3 + 6 + 1 unequal charges on the sphere S² with the logarithmic repulsion −ln r

10 classical particles lie on the unit sphere in ℝ³: 3 of kind A with charge q = 1, 6 of kind B with charge q = 3 and 1 of kind C with charge q = 10. A pair at chord distance r has the energy qq′ times −ln r. Enclose the lowest total energy E₀.

Bounds are rounded outwards (lower ones down, upper ones up). Unless stated otherwise, gaps come from the printed bounds.

With t = x·y = 1 − r²/2, two unit charges have f(t) = −½ ln(2 − 2t). The zonal polynomials of S² are P₁ = t, P₂ = (3t² − 1)/2, P₃ = (5t³ − 3t)/2, P₄ = (35t⁴ − 30t² + 3)/8, … By the addition theorem, Σ_ij z_i z_j P_k(t_ij) ≥ 0 for any weights z.

First take z = q. Then any h = Σ c_k P_k ≤ f with c₁, c₂, … ≥ 0 gives E₀ ≥ [961c₀ − 157h(1)]/2, as Σq = 31 and Σq² = 157. That is the Delsarte–Yudin problem for M = 961/157 ≈ 6.121 equal particles. If their low multipoles vanished, a particle's partners would have Σ t^j = M⟨t^j⟩ − 1, with the uniform average ⟨t^j⟩, that is −1, 1.0403, −1, 0.2242, … The best h of degree m touches f at the nodes t of their Gauss or Radau rule, with weights w, and proves 78.5 Σ w f. The table uses the unrounded t and w.
m | t (w) | f(t) | lower bound
1 | −0.195 (5.12) | −0.4358 | −175.2
2 | −1 (1.04), 0.010 (4.08) | −0.6931, −0.3417 | −166.04
3 | −0.963 (1.12), 0.020 (4) | −0.6837, −0.3366 | −165.86

A single h touches f at the same t for all pairs, whatever their charges. Instead give pairs of the kinds a and b their own h_ab = c_ab + Σ G_k[a, b] P_k ≤ f. If the matrices G_k are positive semidefinite, each multipole term T_k = ½ Σ_ij q_i q_j G_k[a_i, a_j] P_k(t_ij) is nonnegative, and E is a constant plus Σ_pairs qq′(f − h_ab) + Σ T_k. A certificate of degree 3, checked in interval arithmetic, is
h_AA = −0.2493 + 0.6615 P₁ + 0.276 P₂ + 0.1361 P₃
h_AB = −0.2463 + 0.6261 P₁ + 0.2327 P₂ + 0.0863 P₃
h_AC = −0.30675 + 0.4739 P₁ + 0.0808 P₂ − 0.0067 P₃
h_BB = −0.2537 + 0.5929 P₁ + 0.1964 P₂ + 0.0548 P₃
h_BC = −0.31688 + 0.4487 P₁ + 0.0682 P₂ − 0.0042 P₃
The lone C has no pair of its own, and G_k[C, C] = 0.3396, 0.0237, 0.0004. The G_k pass an exact positivity test, with determinants 2.5×10⁻⁹, 1.0×10⁻⁹, 4.2×10⁻¹⁰. The constant is qq′c_ab for each pair, less ½q² Σ_k G_k[a, a] for each particle:
E₀ ≥ 3 × (−0.2493) + 54 × (−0.2463) + 30 × (−0.30675) + 135 × (−0.2537) + 180 × (−0.31688) − 1.5 × 1.0736 − 27 × 0.8441 − 50 × 0.3637 = −157.1246.

Semidefinite programs give the best certificates. The middle columns are the dual optimum's nearest shell with at least 0.05 partners, as t (partners), and are uncertified.
degree | A around A | A around B | A around C | B around B | B around C | lower bound | seconds
1 | 0.107 (2) | 0.043 (3) | −0.276 (3) | −0.026 (5) | −0.367 (6) | −171.5 | 0.1
2 | 0.447 (2) | 0.354 (2.59) | −0.176 (1.33) | 0.247 (3.77) | −0.332 (6) | −160.47 | 0.2
3 | 0.649 (2) | 0.511 (1.49) | −0.073 (2.58) | 0.343 (3.32) | −0.232 (4.81) | −157.12 | 0.2
4 | 0.743 (1.53) | 0.573 (1.22) | 0.053 (2.17) | 0.367 (3.12) | −0.196 (4.35) | −156.272 | 0.3
5 | 0.78 (0.9) | 0.575 (1.58) | 0.072 (1.07) | 0.355 (2.85) | −0.18 (4.77) | −156.233 | 0.3
9 | 0.778 (0.19) | 0.587 (1.68) | 0.088 (1.22) | 0.359 (2.72) | −0.185 (4.7) | −156.195 | 0.7
16 | 0.781 (0.17) | 0.587 (1.7) | 0.088 (1.18) | 0.359 (2.7) | −0.185 (4.72) | −156.195 | 1.2

The best of 800 numerical descents (point group C1) has its nearest pairs in these ranges (up to four in a row).
pairs | t (partners) | energy of all such pairs
A around A | 0.71 (0.67), 0.05 (0.67), −0.39 (0.67) | −0.57005
A around B | 0.66 to 0.56 (1.17), 0.48 (0.17), −0.12 to −0.17 (0.5), −0.23 (0.17) | −13.05052
A around C | 0.1 to 0.09 (2), −0.81 (1) | −12.37905
B around B | 0.45 to 0.27 (3), −0.13 (0.33), −0.46 (0.33), −0.55 (0.33) | −40.76416
B around C | −0.12 to −0.21 (4), −0.66 (1), −0.94 (1) | −89.28915
So −156.195 ≤ E₀ ≤ −156.052. Relative to the correlation energy (the 78.41 saved over random positions), the gap is 13% with a single h of degree 3, and with matrices 20% at degree 1, 5.6% at 2, 1.4% at 3, 0.28% at 4, 0.23% at 5, 0.18% at 9 and 0.18% at 16.

From unrounded values, the last gap comes from T₅ (15%), f − h on BB pairs (15%), f − h on AB pairs (13%), f − h on BC pairs (11%) and other terms, each no larger (46% in all). In the degree-16 certificate, the top eigenvectors of G₁, G₂, …, times the charges, weight a C 7.03, 2.67, −0.84, −1.86, −0.27, 0.83 times as much as an A, against the charge ratio 10.